Proving the ground-state spin of a seven-site cluster with 11 bonds as a hopping varies

The seven sites have one orbital each, and the 11 bonds are 1–2–…–7, 1–5, 2–5, 2–7, 3–7 and 4–6. The Hamiltonian is H = −Σ tᵢⱼhᵢⱼ + U Σ nᵢ↑nᵢ↓, where hᵢⱼ = Σσ (c†ᵢσ cⱼσ + h.c.) hops along a bond. The hopping tᵢⱼ is −0.5 on 2–3, 2–7, 4–5 and 5–6, and −1 on the other bonds, with U = 12.

Let H(λ) be this Hamiltonian with the hopping on 2–3, 2–7, 4–5 and 5–6 multiplied by λ. E(S) is the finite model's lowest energy with six electrons and total spin S. Which spin is lowest at each point of 0.6 ≤ λ ≤ 1.6?

Lower bounds are rounded down, intervals where the spin is proved are rounded inwards, and those that contain a crossing outwards. Percentages come from the printed intervals.

Values on a grid prove nothing in between, but each E is a minimum of functions linear in λ, and so is concave. It therefore lies above the chord through any two lower bounds, between their points, and below the straight line ⟨H(λ)⟩ of any one trial state, whose slope is that state's hopping energy on the scaled bonds per unit λ. The lower bounds below come from verified Cholesky factorizations (the numbers of multiplets are 490 for S = 0 and 588 for S = 1; 1.1 s in all), and the lines from the lowest state at each point, rounded upwards.

λ | E(0) ≥ | line above E(0) | E(1) ≥ | line above E(1) | other spins ≥
0.6 | −2.9661 | −2.604 − 0.6032λ | −3.0626 | −2.8417 − 0.3679λ | −2.7255
1 | −3.2246 | −2.5377 − 0.6867λ | −3.2360 | −2.7477 − 0.4882λ | −2.8906
1.05 | −3.2592 | −2.528 − 0.6962λ | −3.2607 | −2.7362 − 0.4994λ | −2.9195
1.06 | −3.2661 | −2.526 − 0.6981λ | −3.2657 | −2.7339 − 0.5015λ | −2.9253
1.6 | −3.7516 | −2.0136 − 1.0861λ | −3.5838 | −2.3797 − 0.7524λ | −3.2505

The lines above E(0) from λ = 1.06 and 1.6 meet at λ ≈ 1.3206, at a height of −3.4479. The nearest rival chord, under E(1), is at −3.4192 there and clears both ends too, so S = 0 on that whole interval. The points were chosen one at a time, each near the middle of a long stretch that was still open. Using every interval's chords and the lines from its two ends, they decide this much:

point added | proved | share of the range left open
0.6 and 1.6 | S = 1 on (0.6, 0.83); S = 0 on (1.31, 1.6) | 48%
1 | S = 1 on (0.6, 1.02); S = 0 on (1.11, 1.6) | 9.0%
1.05 | S = 1 on (0.6, 1.053); S = 0 on (1.066, 1.6) | 1.3%
1.06 | S = 1 on (0.6, 1.0571); S = 0 on (1.0586, 1.6) | 0.15%

The triplet and the singlet cross somewhere in 1.0571 ≤ λ ≤ 1.0586. At λ = 1.06 their lines' slopes are −0.5015 and −0.6981, so raising λ favours the singlet.